Bounds on the spin states of a linear bridge between formally t₂g¹ and t₂g² ions

The cluster has eight orbitals and seven electrons, with model parameters in eV:
- ion A: orbitals xz, yz and xy at ε = 0.5, with xz and yz raised by 0.5; U = 3, J = 0.5
- ligand L: orbitals x and y at ε = −6; U = 4, J = 1.2
- ion B: orbitals xz, yz and xy at ε = −1.5, with yz raised by 0.5; U = 3, J = 0.5
Each atom has Σ εᵢnᵢ + U Σ nᵢ↑nᵢ↓, plus Kanamori's (U − 5J/2)nᵢnⱼ − 2J Sᵢ·Sⱼ + J(c†ᵢ↑c†ᵢ↓cⱼ↓cⱼ↑ + h.c.) for each pair of its orbitals. The hopping −t Σσ (c†ᵢσ cⱼσ + h.c.) has t = 0.7 for A(xz)–L(x), A(yz)–L(y), B(xz)–L(x) and B(yz)–L(y).

E(S) is this finite model's lowest energy with total spin S, measured from −13 eV, the rounded minimum without hopping. Which spin is lowest, and how much of the Hilbert space does a proof need?

Bounds are rounded outwards (lower ones down, upper ones up, after a tiny safety margin that can shift even round values). Unless stated otherwise, differences and percentages come from the printed numbers.

Write n(s) for an atom with n electrons and spin s. The atomic multiplets used below are
- A: 1(1/2) at 0.5; 2(1) at 3; 2(0) at 4; 3(3/2) at 7
- L: 2(1) at −11.6; 3(1/2) at −12; 4(0) at −12
- B: 1(1/2) at −1.5; 2(1) at −1.5 and −1; 2(0) at −0.5; 3(3/2) at 0.5; 3(1/2) at 1.793 and 2

Sort the states of spin S into classes by the multiplet on each atom. If a state's parts have lengths xₖ, then ⟨H⟩ ≥ Σ fₖxₖ² − 2Σ τₖₗxₖxₗ, where fₖ is class k's atomic energy and τₖₗ, for l < k, is the norm of the hopping between two classes. So this comparison matrix's lowest eigenvalue bounds E(S) from below. H also conserves the parity of the electron count in each of {A(xz), L(x), B(xz)}, {A(yz), L(y), B(yz)}, A(xy) and B(xy), so each parity sector can have its own matrix, and E(S) is at least the least of their bounds. Numerically a lowest state lies in (odd, even, odd, odd) for S = 1/2 and 3/2. There the matrix has 128 classes for S = 1/2 and 101 classes for S = 3/2, of which the table lists the main ones.

class | A L B | f | τ to earlier rows, S = 1/2 | τ to earlier rows, S = 3/2 | x² at the bound, S = 3/2 | true weight
1 | 1(1/2) 4(0) 2(1) | 0 | – | – | 0.594 | 0.720
2 | 1(1/2) 4(0) 2(0) | 1 | – | no such state | – | –
3 | 1(1/2) 3(1/2) 3(3/2) | 2 | 0.808 to 1 | 0.808 to 1 | 0.075 | 0.072
4 | 2(1) 3(1/2) 2(1) | 2.5 | 1.21 to 1 | 1.21 to 1 | 0.174 | 0.124
5 | 2(1) 4(0) 1(1/2) | 2.5 | 0.857 to 4 | 0.857 to 4 | 0.020 | 0.003
6 | 2(1) 3(1/2) 2(1) | 3 | 0.857 to 5 | 0.857 to 5 | 0.012 | 0.0007
7 | 1(1/2) 3(1/2) 3(1/2) | 3.293 | 0.647 to 1, 0.647 to 2 | 0.647 to 1 | 0.020 | 0.021
8 | 1(1/2) 3(1/2) 3(1/2) | 3.5 | 0.572 to 1, 0.990 to 2 | 0.572 to 1 | 0.016 | 0.015
9 | 2(0) 3(1/2) 2(1) | 3.5 | 0.700 to 1 | 0.700 to 1 | 0.022 | 0.022
10 | 2(1) 3(1/2) 2(0) | 3.5 | 1.21 to 2, 0.495 to 5 | 0.495 to 5 | 0.003 | 0.0001
11 | 2(1) 2(1) 3(3/2) | 4.9 | 0.700 to 3, 0.808 to 4, 0.808 to 6 | 0.857 to 3, 0.808 to 4, 0.808 to 6 | 0.014 | 0.005
12 | 2(1) 2(1) 3(1/2) | 6.193 | 0.647 to 4, 0.268 to 6, 0.857 to 7, 0.560 to 10 | 0.647 to 4, 0.268 to 6, 0.700 to 7, 0.560 to 10 | 0.004 | 0.001
13 | 2(1) 2(1) 3(1/2) | 6.4 | 0.572 to 4, 0.572 to 6, 0.857 to 8, 0.857 to 10 | 0.572 to 4, 0.572 to 6, 0.700 to 8, 0.857 to 10 | 0.005 | 0.0008
14 | 3(3/2) 2(1) 2(1) | 6.9 | 1.14 to 4 | 1.14 to 4 | 0.004 | 0.003
the rest | … | … | … | … | 0.037 | 0.012

With their entries unrounded, the whole matrices' lowest eigenvalues are at least −1.3865 and −1.3092. Next, keep all states below a cut in f. Alone they give an upper bound. Keeping their coupling to the rest, whose own block is replaced by floors from its comparison matrix, gives a lower bound. For S = 3/2 the cuts keep 5, 34, 197, 533 and 792 of 1344 states. The last row is a verified diagonalization, and the others took 64 s in all.

method | E(1/2) | E(3/2)
classes by charge alone | ≥ −1.7773 | ≥ −1.6698
classes by multiplet | ≥ −1.8930 | ≥ −1.6444
classes by multiplet and parity | ≥ −1.3865 | ≥ −1.3092
cut at 1 eV | [−1.387, 0.001] | [−1.310, 0.001]
cut at 3 eV | [−1.387, −0.702] | [−1.310, −0.707]
cut at 6 eV | [−1.137, −0.972] | [−1.165, −0.976]
cut at 10 eV | [−1.0878, −1.0475] | [−1.0932, −1.0501]
cut at 16 eV | [−1.0821, −1.0778] | [−1.0878, −1.0831]
all states | [−1.08156, −1.08155] | [−1.08730, −1.08729]

For S = 3/2 the multiplet bound in the sector shown misses the last row's upper end by 0.22191 eV, or 20% of |E(3/2)|, which measures the gain from hopping. Making the true state's couplings between classes all negative accounts for 3% of the unrounded slack; that part is interference around loops of classes. Finer classes needn't help: for S = 1/2, splitting the charge classes by multiplet lowers the bound. The ground state is a quartet, as the same diagonalization puts the spins not shown at or above 1.560 eV, and the doublet is 5.73 to 5.75 meV higher. Given its upper bound, the rows down to the cut at 16 eV already exclude the other spin shown. Comparing the bounds by multiplet and parity with each other would wrongly favour S = 1/2.

With every hopping scaled, the bound by multiplet and parity and a Lanczos vector give these brackets.

factor | E(1/2) | E(3/2) | width/|E(3/2)|
0.25 | [−0.0810, −0.0794] | [−0.0807, −0.0794] | 1.6%
0.5 | [−0.328, −0.304] | [−0.323, −0.305] | 5.9%
1.5 | [−3.204, −2.142] | [−2.968, −2.162] | 37%
2 | [−5.571, −3.384] | [−5.110, −3.427] | 49%